Counting the bound states of the Morse potential

In the continuum in three dimensions, H = −∇² + V(r) (ħ = 1, mass ½), with V(r) = 80(2e^(−2r) − 2e^(−r)). For E = 0, −9 and −20, limit the number N(ℓ) of levels below E with angular momentum ℓ, and the total Σ(2ℓ + 1)N(ℓ).

Limits and their constants are rounded outwards to the digits shown (lower ones down, upper ones up), before being turned into whole counts. The tables' limits and the percentages come from the printed numbers.

In t = ln r, N(ℓ) counts the levels of −d²/dt² − q below −λ², where λ = ℓ + ½ and q = r²(E − V). At E = 0, q = 160r²(1 − e^(−r))e^(−r), which peaks at r ≈ 2.3. As q ≤ 76.38 ≤ 9.5², only ℓ ≤ 8 can count (Hardy). Each nodal interval needs its own share of ∫q₊^p dt, where q₊ = max(q, 0) (Bargmann for p = 1, otherwise Glaser–Martin–Grosse–Thirring):
∫q₊ dt = 120, times 1/2, gives N ≤ 60.00/λ
∫q₊² dt = 173000/27 ≈ 6407.4, times 3/16, gives N ≤ 1202/λ³
∫q₊⁴ dt ≈ 2.6281×10⁷, times 945/8192, gives N ≤ 3032000/λ⁷
Solvable wells in t, with y ∝ r^b, give both limits. Morse's c + A(2y − y²) has ⌈(√A − √(λ² − c))/|b| − ½⌉ levels. Pöschl and Teller's c + Ay/(1 + y)² has ⌈(√(A + b²/4) − 2√(λ² − c))/b − ½⌉ levels. A negative count means none. Interval arithmetic proves:
(a) Aimed at ℓ = 6, y = √(r/2.3) allows q ≥ −274.86 + 350(2y − y²), so N ≥ ⌈36.916 − 2√(λ² + 274.86)⌉.
(b) Aimed at ℓ = 0, y = (r/1.9)^(5/2) allows q ≥ −4.35 + 288y/(1 + y)², so N ≥ ⌈6.306 − 4√(λ² + 4.35)/5⌉.
(c) Aimed at ℓ = 6, y = (r/2.2)^(5/2) allows q ≤ 7.7 + 280y/(1 + y)², so N ≤ ⌈6.212 − 4√(λ² − 7.7)/5⌉ for λ² > 7.7.
(d) Aimed at ℓ = 0, y = (r/2)^(5/2) allows q ≤ 368y/(1 + y)², so N ≤ ⌈7.190 − 4λ/5⌉.
The table has the three integral limits that depend on λ, which are to be rounded down, and the lettered ones, which are to be rounded up. Then come the range that all the limits prove, and the true N from a validated node count.
ℓ | p=1 | p=2 | p=4 | (a) | (b) | (c) | (d) | proved | N
0 | 120 | 9620 | 389000000 | 3.74 | 4.59 | none | 6.79 | 5–7 | 6
1 | 40.0 | 357 | 178000 | 3.62 | 4.25 | none | 5.99 | 5–6 | 6
2 | 24.0 | 76.93 | 4970 | 3.38 | 3.70 | none | 5.19 | 4–6 | 5
3 | 17.2 | 28.1 | 472 | 3.02 | 3.04 | 4.51 | 4.39 | 4–5 | 4
4 | 13.4 | 13.2 | 81.2 | 2.55 | 2.33 | 3.38 | 3.59 | 3–4 | 3
5 | 10.91 | 7.23 | 19.92 | 1.98 | 1.60 | 2.42 | 2.79 | 2–3 | 3
6 | 9.24 | 4.38 | 6.19 | 1.30 | 0.84 | 1.51 | 1.99 | 2 | 2
7 | 8.00 | 2.85 | 2.28 | 0.52 | 0.07 | 0.64 | 1.19 | 1 | 1
8 | 7.06 | 1.96 | 0.95 | −0.35 | −0.70 | −0.21 | 0.39 | 0 | 0
The total, 178, is bracketed by 5 + 15 + 20 + 28 + 27 + 22 + 26 + 15 = 158 and 7 + 18 + 30 + 35 + 36 + 33 + 26 + 15 = 200. For ℓ ≤ 8, Bargmann alone allows 1062, and all the integrals 755. Numerically, as λ rises from ½, N drops at λ ≈ 1.61, 3.10, 4.47, 5.76, 6.99 and 8.17. These have Σλ ≈ 30.10 and Σλ³ ≈ 1201, which are 50% and 99.9% of their Lieb–Thirring limits, 60.00 and 1202.

At E = −9, q = r²(−9 + 160e^(−r) − 160e^(−2r)), which peaks at r ≈ 1.7 and vanishes at 0.0617 and 2.82. As q ≤ 43.1 ≤ 7.5², only ℓ ≤ 6 can count. The integrals are about 48.732, 1492.7 and 1971200, so N ≤ 24.37/λ, 279.9/λ³ and 227400/λ⁷.
(a) Aimed at ℓ = 4, y = (r/1.7)^(5/4) allows q ≥ −17.05 + 58(2y − y²), so N ≥ ⌈5.592 − 4√(λ² + 17.05)/5⌉.
(b) Aimed at ℓ = 0, y = (r/1.7)^(3/2) allows q ≥ −7.79 + 50(2y − y²), so N ≥ ⌈4.214 − 2√(λ² + 7.79)/3⌉.
(c) Aimed at ℓ = 4, y = (r/1.6)³ allows q ≤ 3.83 + 160y/(1 + y)², so N ≤ ⌈3.746 − 2√(λ² − 3.83)/3⌉ for λ² > 3.83.
(d) Aimed at ℓ = 0, y = (r/1.4)³ allows q ≤ 208y/(1 + y)², so N ≤ ⌈13/3 − 2λ/3⌉.
ℓ | p=1 | p=2 | p=4 | (a) | (b) | (c) | (d) | proved | N
0 | 48.8 | 2240 | 29200000 | 2.26 | 2.32 | none | 4.00 | 3–4 | 3
1 | 16.3 | 82.94 | 13400 | 2.07 | 2.10 | none | 3.34 | 3–4 | 3
2 | 9.75 | 17.92 | 373 | 1.73 | 1.71 | 2.71 | 2.67 | 2–3 | 2
3 | 6.97 | 6.53 | 35.4 | 1.26 | 1.22 | 1.82 | 2.00 | 2 | 2
4 | 5.42 | 3.08 | 6.09 | 0.70 | 0.68 | 1.05 | 1.34 | 1–2 | 1
5 | 4.44 | 1.69 | 1.50 | 0.09 | 0.10 | 0.32 | 0.67 | 1 | 1
6 | 3.75 | 1.02 | 0.47 | −0.57 | −0.51 | −0.38 | 0.00 | 0 | 0
The total, 56, is bracketed by 3 + 9 + 10 + 14 + 9 + 11 = 56 and 4 + 12 + 15 + 14 + 18 + 11 = 74.

At E = −20, q = 20r²(−1 + 8e^(−r) − 8e^(−2r)), which peaks at r ≈ 1.3 and vanishes at 0.158 and 1.92. As q ≤ 19.87 ≤ 4.5², only ℓ ≤ 3 can count. The integrals are about 18.876, 266.99 and 74727, so N ≤ 9.438/λ, 50.07/λ³ and 8621/λ⁷.
(a) Aimed at ℓ = 0, y = (r/1.3)² allows q ≥ −1.42 + 21(2y − y²), so N ≥ ⌈1.791 − √(λ² + 1.42)/2⌉.
(b) Aimed at ℓ = 2, y = (r/1.2)⁴ allows q ≤ 3.17 + 72y/(1 + y)², so N ≤ ⌈1.680 − √(λ² − 3.17)/2⌉ for λ² > 3.17.
(c) Aimed at ℓ = 0, y = r⁴ allows q ≤ 132y/(1 + y)², so N ≤ ⌈2.416 − λ/2⌉.
ℓ | p=1 | p=2 | p=4 | (a) | (b) | (c) | proved | N
0 | 18.9 | 401 | 1110000 | 1.14 | none | 2.17 | 2–3 | 2
1 | 6.30 | 14.9 | 505 | 0.83 | none | 1.67 | 1–2 | 1
2 | 3.78 | 3.21 | 14.2 | 0.40 | 0.81 | 1.17 | 1 | 1
3 | 2.70 | 1.17 | 1.34 | −0.06 | 0.18 | 0.67 | 0–1 | 1
The total, 17, is bracketed by 2 + 3 + 5 = 10 and 3 + 6 + 5 + 7 = 21.